Bounds on the spin states of a ligand-centred triangle of ions of spin 1/2, 1 and 1, with an extra electron

The cluster has seven orbitals and 10 electrons, with model parameters in eV:
- ion A: orbital d₁ at ε = −3; U = 5
- ions B and C: orbitals d₁ and d₂ at ε = −6.4; U = 5, J = 0.8
- ligand L: orbitals x and y at ε = −6; U = 4, J = 1.2
Each atom has Σ εᵢnᵢ + U Σ nᵢ↑nᵢ↓, plus Kanamori's (U − 5J/2)nᵢnⱼ − 2J Sᵢ·Sⱼ + J(c†ᵢ↑c†ᵢ↓cⱼ↓cⱼ↑ + h.c.) for each pair of its orbitals. The hopping −t Σσ (c†ᵢσ cⱼσ + h.c.) has t = 1.2 for A(d₁)–L(x); t = −0.6 for B(d₁)–L(x) and C(d₁)–L(x); t = 1.04 for B(d₁)–L(y); t = −1.04 for C(d₁)–L(y).

E(S) is this finite model's lowest energy with total spin S, measured from −33.4 eV, the rounded minimum without hopping. Which spin is lowest, and how much of the Hilbert space does a proof need?

Bounds are rounded outwards (lower ones down, upper ones up, after a tiny safety margin that can shift even round values). Differences and percentages come from the printed numbers.

Write n(s) for an atom with n electrons and spin s. The atomic multiplets used below are
- A: 0(0) at 0; 1(1/2) at −3; 2(0) at −1
- B and C: 2(1) at −10.2; 2(0) at −8.6 and −7; 3(1/2) at −8.2; 4(0) at −3.6
- L: 2(1) at −11.6; 2(0) at −9.2 and −6.8; 3(1/2) at −12; 4(0) at −12

Sort the states of spin S into classes by the multiplet on each atom, merging classes that differ by a symmetry of the bond pattern. If a state's parts have lengths xₖ, then ⟨H⟩ ≥ Σ fₖxₖ² − 2Σ τₖₗxₖxₗ, where fₖ is class k's atomic energy and τₖₗ, for l < k, is the norm of the hopping between two classes. So this comparison matrix's lowest eigenvalue bounds E(S) from below. H also conserves the parity of the electron count in each of {A(d₁), B(d₁), C(d₁), L(x), L(y)}, B(d₂) and C(d₂), so each parity sector can have its own matrix, and E(S) is at least the least of their bounds. Numerically a lowest state lies in (odd, odd, even) for S = 0 and 1 and (even, odd, odd) for S = 2. There the matrix has 27 classes for S = 0, 28 classes for S = 1 and five classes for S = 2, of which the table lists the main ones.

class | A B C L | f | τ to earlier rows, S = 0 | τ to earlier rows, S = 1 | τ to earlier rows, S = 2 | x² at the bound, S = 2 | true weight
1 | 1(1/2) 3(1/2) 2(1) 4(0) | 0 | – | – | – | 0.365 | 0.413
2 | 2(0) 2(1) 2(1) 4(0) | 0 | no such state | no such state | – | 0.245 | 0.206
3 | 1(1/2) 3(1/2) 2(0) 4(0) | 1.6 | – | – | no such state | – | –
4 | 2(0) 2(1) 2(0) 4(0) | 1.6 | no such state | – | no such state | – | –
5 | 1(1/2) 3(1/2) 3(1/2) 3(1/2) | 2 | 1.20 to 1, 1.34 to 3 | 1.20 to 1, 1.34 to 3 | 1.47 to 1 | 0.091 | 0.113
6 | 2(0) 3(1/2) 2(1) 3(1/2) | 2 | 1.20 to 1 | 1.20 to 1, 1.20 to 4 | 1.20 to 1, 1.70 to 2 | 0.259 | 0.226
7 | 1(1/2) 3(1/2) 2(0) 4(0) | 3.2 | 1.20 to 5 | 1.20 to 5 | no such state | – | –
8 | 2(0) 2(1) 2(0) 4(0) | 3.2 | no such state | 1.20 to 6 | no such state | – | –
9 | 2(0) 3(1/2) 2(0) 3(1/2) | 3.6 | 1.20 to 3 | 1.20 to 3, 1.20 to 4 | no such state | – | –
10 | 2(0) 3(1/2) 3(1/2) 2(1) | 4.4 | 1.20 to 5, 0.600 to 6, 1.47 to 9 | 1.20 to 5, 1.20 to 6, 1.20 to 9 | 1.20 to 5, 1.70 to 6 | 0.040 | 0.042
11 | 1(1/2) 4(0) 2(1) 3(1/2) | 4.6 | 1.20 to 1 | 1.20 to 1 | no such state | – | –
12 | 0(0) 3(1/2) 3(1/2) 4(0) | 5 | 1.70 to 5 | 1.70 to 5 | no such state | – | –
13 | 2(0) 3(1/2) 3(1/2) 2(0) | 6.8 | 1.20 to 5, 1.04 to 6, 0.849 to 9 | 1.20 to 5, 1.04 to 6, 0.849 to 9 | no such state | – | –
14 | 2(0) 3(1/2) 3(1/2) 2(0) | 9.2 | 1.20 to 5, 1.04 to 6, 0.849 to 9 | 1.20 to 5, 1.04 to 6, 0.849 to 9 | no such state | – | –

With their entries unrounded, the whole matrices' lowest eigenvalues are at least −2.174, −2.469 and −1.744. Next, keep all states below a cut in f. Alone they give an upper bound. Keeping their coupling to the rest, whose own block is replaced by floors from its comparison matrix, gives a lower bound. For S = 2 the cuts keep 5, 21, 29, 35 and 35 of 35 states. The last row is a verified diagonalization, and the others took 0.9 s in all.

method | E(0) | E(1) | E(2)
classes by charge alone | ≥ −3.002 | ≥ −2.795 | ≥ −1.939
classes by multiplet | ≥ −2.688 | ≥ −3.095 | ≥ −1.939
classes by multiplet and parity | ≥ −2.174 | ≥ −2.469 | ≥ −1.744
cut at 1 eV | [−2.174, 0.001] | [−2.469, 0.001] | [−1.718, 0.001]
cut at 3 eV | [−2.174, −1.181] | [−1.846, −1.241] | [−1.539, −1.307]
cut at 6 eV | [−1.589, −1.275] | [−1.503, −1.425] | [−1.539, −1.538]
cut at 10 eV | [−1.434, −1.409] | [−1.483, −1.450] | [−1.539, −1.538]
cut at 16 eV | [−1.433, −1.432] | [−1.482, −1.481] | [−1.539, −1.538]
all states | [−1.4327, −1.4326] | [−1.4812, −1.4811] | [−1.5384, −1.5383]

For S = 2 the multiplet bound in the sector shown misses the last row's upper end by 0.2057 eV, or 13% of |E(2)|, which measures the gain from hopping. Making the true state's couplings between classes all negative changes nothing, so the slack comes from its parts not attaining the norms and floors. Finer classes needn't help: for S = 1, splitting the charge classes by multiplet lowers the bound. The ground state is a quintet, and the triplet is 57.1 to 57.3 meV higher. Given its upper bound, the rows down to the cut at 10 eV already exclude the other spins shown. Comparing the bounds by multiplet and parity with each other would wrongly favour S = 1.

With every hopping scaled, the bound by multiplet and parity and a numerical eigenvector give these brackets.

factor | E(0) | E(1) | E(2) | width/|E(2)|
0.25 | [−0.157, −0.112] | [−0.168, −0.120] | [−0.159, −0.130] | 22%
0.5 | [−0.600, −0.415] | [−0.675, −0.445] | [−0.566, −0.478] | 18%
1.5 | [−4.583, −2.963] | [−5.068, −3.001] | [−3.118, −2.810] | 11%
2 | [−7.250, −5.254] | [−7.904, −4.769] | [−4.568, −4.167] | 9.6%